Bounds on the width of the lowest band of a planar rotor in the potential cos φ − 3 cos 3φ

A planar rotor has H = (n − g)² + V in units of its rotational constant, with V = cos φ − 3 cos 3φ and n = −i d/dφ on functions of period 2π. A flux of g quanta threads its ring. V has local minima of −3.51 at φ ≈ ±2.13; a local minimum of −2.00 at φ = 0; a local maximum of 2.00 at φ = π; local maxima of 3.51 at φ ≈ ±1.02. Bound the width of the lowest band, Δ, which is the ground energy at g = ½ minus that at g = 0.

Bounds, including derived ones, are rounded outwards (lower ones down, upper ones up). The relative width of Δ's interval comes from the printed numbers.

Gauging g away makes ψ periodic at g = 0 and antiperiodic at g = ½. Let E₀ be the lowest periodic level, and E₊ and E₋ the lowest even and odd antiperiodic ones, so that Δ = min(E₊, E₋) − E₀. In z = cos φ, V = −12z³ + 10z. Each of these states has the sign of a known function G, so μₜ = ∫zᵗ Gψ dφ are moments of a positive measure (Handy and Bessis). Write (H − E)Gh = GR, with primes for d/dz. Then ∫GRψ = 0 for h = zᵗ is their recursion, and their Hankel minors are nonnegative.
For E₀, with G = 1 and μ₀ = 1:
  R = (z² − 1)h″ + zh′ + (−12z³ + 10z − E)h
  −12μₜ₊₃ + 10μₜ₊₁ + [t² − E]μₜ − t(t − 1)μₜ₋₂ = 0
  μ₃ = (−E + 10μ₁)/12
  μ₄ = (μ₁ − Eμ₁ + 10μ₂)/12
  μ₅ = (−12 − 5E + 50μ₁ + 24μ₂ − 6Eμ₂)/72
  μ₂μ₄ − μ₃² = (−E² + 20Eμ₁ − 100μ₁² + 12μ₁μ₂ − 12Eμ₁μ₂ + 120μ₂²)/144 ≥ 0
For E₊, with G = cos(φ/2) and μ₀ = 1:
  R = (z² − 1)h″ + (2z − 1)h′ + (−12z³ + 10z + 0.25 − E)h
  −12μₜ₊₃ + 10μₜ₊₁ + [0.25(2t + 1)² − E]μₜ − tμₜ₋₁ − t(t − 1)μₜ₋₂ = 0
  μ₃ = (1 − 4E + 40μ₁)/48
  μ₄ = (−4 + 9μ₁ − 4Eμ₁ + 40μ₂)/48
  μ₅ = (−43 − 20E + 152μ₁ + 150μ₂ − 24Eμ₂)/288
  μ₂μ₄ − μ₃² = (−1 + 8E − 16E² − 80μ₁ + 320Eμ₁ − 192μ₂ − 1600μ₁² + 432μ₁μ₂ − 192Eμ₁μ₂ + 1920μ₂²)/2304 ≥ 0
For E₋, with G = sin(φ/2) and μ₀ = 1:
  R = (z² − 1)h″ + (2z + 1)h′ + (−12z³ + 10z + 0.25 − E)h
  −12μₜ₊₃ + 10μₜ₊₁ + [0.25(2t + 1)² − E]μₜ + tμₜ₋₁ − t(t − 1)μₜ₋₂ = 0
  μ₃ = (1 − 4E + 40μ₁)/48
  μ₄ = (4 + 9μ₁ − 4Eμ₁ + 40μ₂)/48
  μ₅ = (−43 − 20E + 248μ₁ + 150μ₂ − 24Eμ₂)/288
  μ₂μ₄ − μ₃² = (−1 + 8E − 16E² − 80μ₁ + 320Eμ₁ + 192μ₂ − 1600μ₁² + 432μ₁μ₂ − 192Eμ₁μ₂ + 1920μ₂²)/2304 ≥ 0

An h with R > 0 contradicts this, and so excludes E. For G = 1 and E = −0.86,
  h = −z⁷ + 3z⁶ + 0.7z⁵ − 8.5z⁴ + 9.5z³ + 3.2z² − 11.9z + 7.76
  h′ = −7z⁶ + 18z⁵ + 3.5z⁴ − 34z³ + 28.5z² + 6.4z − 11.9
  h″ = −42z⁵ + 90z⁴ + 14z³ − 102z² + 57z + 6.4
  R = 12z¹⁰ − 36z⁹ − 18.4z⁸ + 82.14z⁷ + 3.58z⁶ − 63.298z⁵ + 4.49z⁴ + 18.55z³ − 1.448z² − 1.534z + 0.2736
R is positive for −1 < z < 1, with minimum 0.042 at z ≈ −0.488. As h > 0 too, the local energy E + R/h exceeds E, and E₀ > −0.86 (Barta).
For G = 1 and E = −0.8,
  h = z⁷ − 3z⁶ − 0.6z⁵ + 8.7z⁴ − 9.5z³ − 3.2z² + 12.05z − 7.67
  h′ = 7z⁶ − 18z⁵ − 3z⁴ + 34.8z³ − 28.5z² − 6.4z + 12.05
  h″ = 42z⁵ − 90z⁴ − 12z³ + 104.4z² − 57z − 6.4
  R = −12z¹⁰ + 36z⁹ + 17.2z⁸ − 84.6z⁷ − 2.4z⁶ + 67.92z⁵ − 3.44z⁴ − 21.06z³ + 0.74z² + 1.99z + 0.264
R is positive for −1 < z < 1, with minimum 0.036 at z ≈ −0.186. Here h < 0, so the local energy E + R/h is below E, and E₀ < −0.8.
For G = sin(φ/2) and E = −0.83,
  h = −z⁷ + 2000z⁶ − 1000z⁵ − 4300z⁴ + 7000z³ − 160z² − 6980z + 6290
  h′ = −7z⁶ + 12000z⁵ − 5000z⁴ − 17200z³ + 21000z² − 320z − 6980
  h″ = −42z⁵ + 60000z⁴ − 20000z³ − 51600z² + 42000z − 320
  R = 12z¹⁰ − 24000z⁹ + 11990z⁸ + 71542.92z⁷ − 7847z⁶ − 60118z⁵ − 1884z⁴ + 17280z³ + 1667.2z² − 918.4z + 133.2
R is positive for −1 < z < 1, with minimum 20 at z ≈ −0.520. Also h > 0, so E₋ > −0.83.
For G = sin(φ/2) and E = −0.6,
  h = z⁵ + z⁴ − 3z³ + 0.2z² + 2.8z − 2.1
  h′ = 5z⁴ + 4z³ − 9z² + 0.4z + 2.8
  h″ = 20z³ + 12z² − 18z + 0.4
  R = −12z⁸ − 12z⁷ + 46z⁶ + 38.45z⁵ − 37.75z⁴ − 27.35z³ + 8.37z² + 5.38z + 0.615
R is positive for −1 < z < 1, with minimum 0.022 at z ≈ −0.878. Here h < 0, so the local energy E + R/h is below E, and E₋ < −0.6.
Together these prove only E₋ − E₀ < 0.26. The table has the best bounds found as more moments are used, each with an exactly checked h. Diagonalization guides the search for E.

moments up to | E₀ | E₊ | E₋ | Δ | seconds
z⁴ | [−3.31, 2.54] | [−2.55, 3.76] | [−3.27, 2.58] | ≤ 5.89 | 0.1
z⁶ | [−1.39, 0.36] | [−1.16, 0.81] | [−1.22, −0.07] | ≤ 1.32 | 0.1
z⁸ | [−1.20, −0.45] | [−0.44, −0.07] | [−1.00, −0.66] | ≤ 0.54 | 0.1
z¹⁰ | [−0.853, −0.811] | [−0.242, −0.200] | [−0.825, −0.786] | ≤ 0.067 | 0.2
z¹² | [−0.8342, −0.8300] | [−0.2228, −0.2179] | [−0.80680, −0.80607] | [0.02320, 0.02813] | 0.2
z¹⁶ | [−0.8321355, −0.8321269] | [−0.220602, −0.2205919] | [−0.8064585, −0.8064510] | [0.0256684, 0.0256845] | 0.3

The last interval for Δ has a width of 6.3×10⁻⁴ times its midpoint. At g = ½ the ground state is odd about φ = 0 in this gauge, and the first excitation energy lies in [0.5858490, 0.5858666].

The same method gives Δ as the moment of inertia is scaled, with V and the unit of energy kept.

factor | Δ
0.5 | [0.16398, 0.16412]
1 | [0.0256684, 0.0256845]
2 | [0.00143562, 0.00143645]
3 | [0.0001320497, 0.0001320543]